Bounds on BeLiHe⁷⁺ (isosceles triangle with apex angle 120°, R = 0.8 bohr) carried over from other molecules

Two electrons move in the continuum around fixed nuclei: Be and Li are each a distance R from He, at an angle of 120°, where R = 0.8. In atomic units Ĥ = h₁ + h₂ + 1/r₁₂, with h = −∇²/2 − 4/r_Be − 2/r_He − 3/r_Li. Energies omit the nuclear repulsion, 6/0.8 + 8/0.8 + 12/1.386 ≈ 26.16. The point group is Cs, with Be at (0.62, 0, 0), He at (−0.12, −0.30, 0) and Li at (−0.75, 0.20, 0). How well do certified results for other charges and sizes bound the energy E of its lowest singlet and triplet, with no new integral?

Bounds are rounded outwards (lower ones down, upper ones up), with L/κ and its weighted sum rounded down and the cost of missing charge up. Percentages come from the printed numbers.

Let another molecule have the certified lower bound L, and fit on some of these centres when enlarged κ times. Scaling gives κT − ΣZ/r + 1/r₁₂ ≥ L/κ with its charges Z, where T is the kinetic energy. From a library of solved molecules of comparable charge and size, a linear program picks some, with weights w that use no more repulsion than Ĥ has (Σw ≤ 1), and leave a share t = 1 − Σwκ ≥ 0 of T. If charges totalling z are missing once w is rounded down, they and tT are bounded like a hydrogenic atom, which costs z²/t for singlets and 5z²/(8t) for triplets. Then E is at least Σ wL/κ less that cost. Each row names a molecule, its charges and the centres that it is put on, and κ is the first two centres' distance here over that in the molecule (rounded up if irrational).

singlets of diatomics | L | κ | Z at Be | Z at He | Z at Li | L/κ | w
Li₂⁴⁺ (3, 3) on Be, He | −13.512 | 0.8/1.25 = 0.64 | 3 | 3 | 0 | −21.113 | 0.299
Be₂⁶⁺ (4, 4) on Be, He | −23.854 | 0.8/1 = 0.8 | 4 | 4 | 0 | −29.818 | 0.15
Be₂⁶⁺ (4, 4) on He, Li | −23.854 | 0.8/1 = 0.8 | 0 | 4 | 4 | −29.818 | 0.125
B₂⁸⁺ (5, 5) on Be, Li | −32.327 | 1.385641/1.25 ≈ 1.10852 | 5 | 0 | 5 | −29.163 | 0.237
N₂¹²⁺ (7, 7) on Be, Li | −65.942 | 1.385641/0.8 ≈ 1.73206 | 7 | 0 | 7 | −38.072 | 0.187
weighted sum |  | 0.99797446 | 3.991 | 1.997 | 2.994 | −28.5439 | 0.998

With z = 0.009 + 0.003 + 0.006 and t = 0.00202554, E ≥ −28.5439 − 0.1600 = −28.7039.

singlets of up to three centres | L | κ | Z at Be | Z at He | Z at Li | L/κ | w
LiHe₂⁵⁺ (3, 2, 2) on Be, He, Li | −14.534 | 0.8/1 = 0.8 | 3 | 2 | 2 | −18.168 | 0.542
BeLiH⁶⁺ (4, 1, 3) on Be, He, Li | −19.264 | 0.8/1 = 0.8 | 4 | 1 | 3 | −24.080 | 0.124
Be₂Li⁹⁺ (4, 3, 4) on Be, He, Li | −30.427 | 0.8/0.8 = 1 | 4 | 3 | 4 | −30.427 | 0.166
N₂¹²⁺ (7, 7) on Be, Li | −65.942 | 1.385641/0.8 ≈ 1.73206 | 7 | 0 | 7 | −38.072 | 0.125
ON¹³⁺ (8, 7) on Be, He | −99.721 | 0.8/0.4 = 2 | 8 | 7 | 0 | −49.861 | 0.041
weighted sum |  | 0.9973075 | 3.989 | 1.993 | 2.995 | −24.6872 | 0.998

With z = 0.011 + 0.007 + 0.005 and t = 0.0026925, E ≥ −24.6872 − 0.1965 = −24.8837. From above, the library's best singlet trial function for this shape, that of LiHe₂⁵⁺ (3, 2, 2) on Be, He, Li, with κ = 0.8, has T ≤ 6.675, 1/r₁₂ ≤ 1.281 and Σ1/r ≥ 4.362 at Be, 3.041 at He and 1.659 at Li, so E ≤ 6.675/0.8² + (1.281 − 4·4.362 − 2·3.041 − 3·1.659)/0.8 ≤ −23.602.

triplets of diatomics | L | κ | Z at Be | Z at He | Z at Li | L/κ | w
LiHe³⁺ (3, 2) on He, Be | −9.062 | 0.8/1.5 = 8/15 | 2 | 3 | 0 | −16.992 | 0.19
LiHe³⁺ (3, 2) on He, Li | −9.062 | 0.8/1.5 = 8/15 | 0 | 3 | 2 | −16.992 | 0.109
B₂⁸⁺ (5, 5) on Be, Li | −32.235 | 1.385641/1.25 ≈ 1.10852 | 5 | 0 | 5 | −29.080 | 0.556
CB⁹⁺ (6, 5) on He, Be | −46.157 | 0.8/0.6 = 4/3 | 5 | 6 | 0 | −34.618 | 0.025
OC¹²⁺ (8, 6) on He, Be | −74.797 | 0.8/0.5 = 1.6 | 6 | 8 | 0 | −46.749 | 0.118
weighted sum |  | 0.99793712 | 3.993 | 1.991 | 2.998 | −27.6310 | 0.998

With z = 0.007 + 0.009 + 0.002 and t = 0.00206288, E ≥ −27.6310 − 0.0982 = −27.7292.

triplets of up to three centres | L | κ | Z at Be | Z at He | Z at Li | L/κ | w
LiHe₂⁵⁺ (3, 2, 2) on Be, He, Li | −13.439 | 0.8/1 = 0.8 | 3 | 2 | 2 | −16.799 | 0.36
Be₂Li⁹⁺ (4, 3, 4) on Be, He, Li | −29.495 | 0.8/0.8 = 1 | 4 | 3 | 4 | −29.495 | 0.279
BLiH⁷⁺ (5, 1, 3) on Be, He, Li | −24.786 | 0.8/0.8 = 1 | 5 | 1 | 3 | −24.786 | 0.238
B₃¹³⁺ (5, 5, 5) on Be, He, Li | −66.310 | 0.8/0.4 = 2 | 5 | 5 | 5 | −33.155 | 0.04
BLi⁶⁺ (5, 3) on Be, Li | −23.838 | 1.385641/1 ≈ 1.38565 | 5 | 0 | 3 | −17.204 | 0.081
weighted sum |  | 0.99723765 | 3.991 | 1.995 | 2.993 | −22.8956 | 0.998

With z = 0.009 + 0.005 + 0.007 and t = 0.00276235, E ≥ −22.8956 − 0.0998 = −22.9954. From above, the library's best triplet trial function for this shape, that of LiHe₂⁵⁺ (3, 2, 2) on Be, He, Li, with κ = 0.8, has T ≤ 7.703, 1/r₁₂ ≤ 0.773 and Σ1/r ≥ 3.847 at Be, 2.909 at He and 2.276 at Li, so E ≤ 7.703/0.8² + (0.773 − 4·3.847 − 2·2.909 − 3·2.276)/0.8 ≤ −22.040.

Solving this system directly shows the losses. In brackets is each bound's distance from the direct upper bound, relative to the ionization energy (the ion's ground energy, from a separate trial function, less this level's upper bound: −12.948 + 23.861 = 10.913 for ¹A′, −12.948 + 22.341 = 9.393 for ³A′):

spin | direct enclosure | direct, without electron repulsion | carried lower bounds | carried upper bound
singlet | [−23.861936, −23.861567] | −25.922 (19%) | −28.7039 (44%), −24.8837 (9.4%) | −23.602 (2.4%)
triplet | [−22.341792, −22.341525] | −23.271 (9.9%) | −27.7292 (57%), −22.9954 (7.0%) | −22.040 (3.2%)

The carried bounds alone put the triplet at least 0.6066 above the singlet.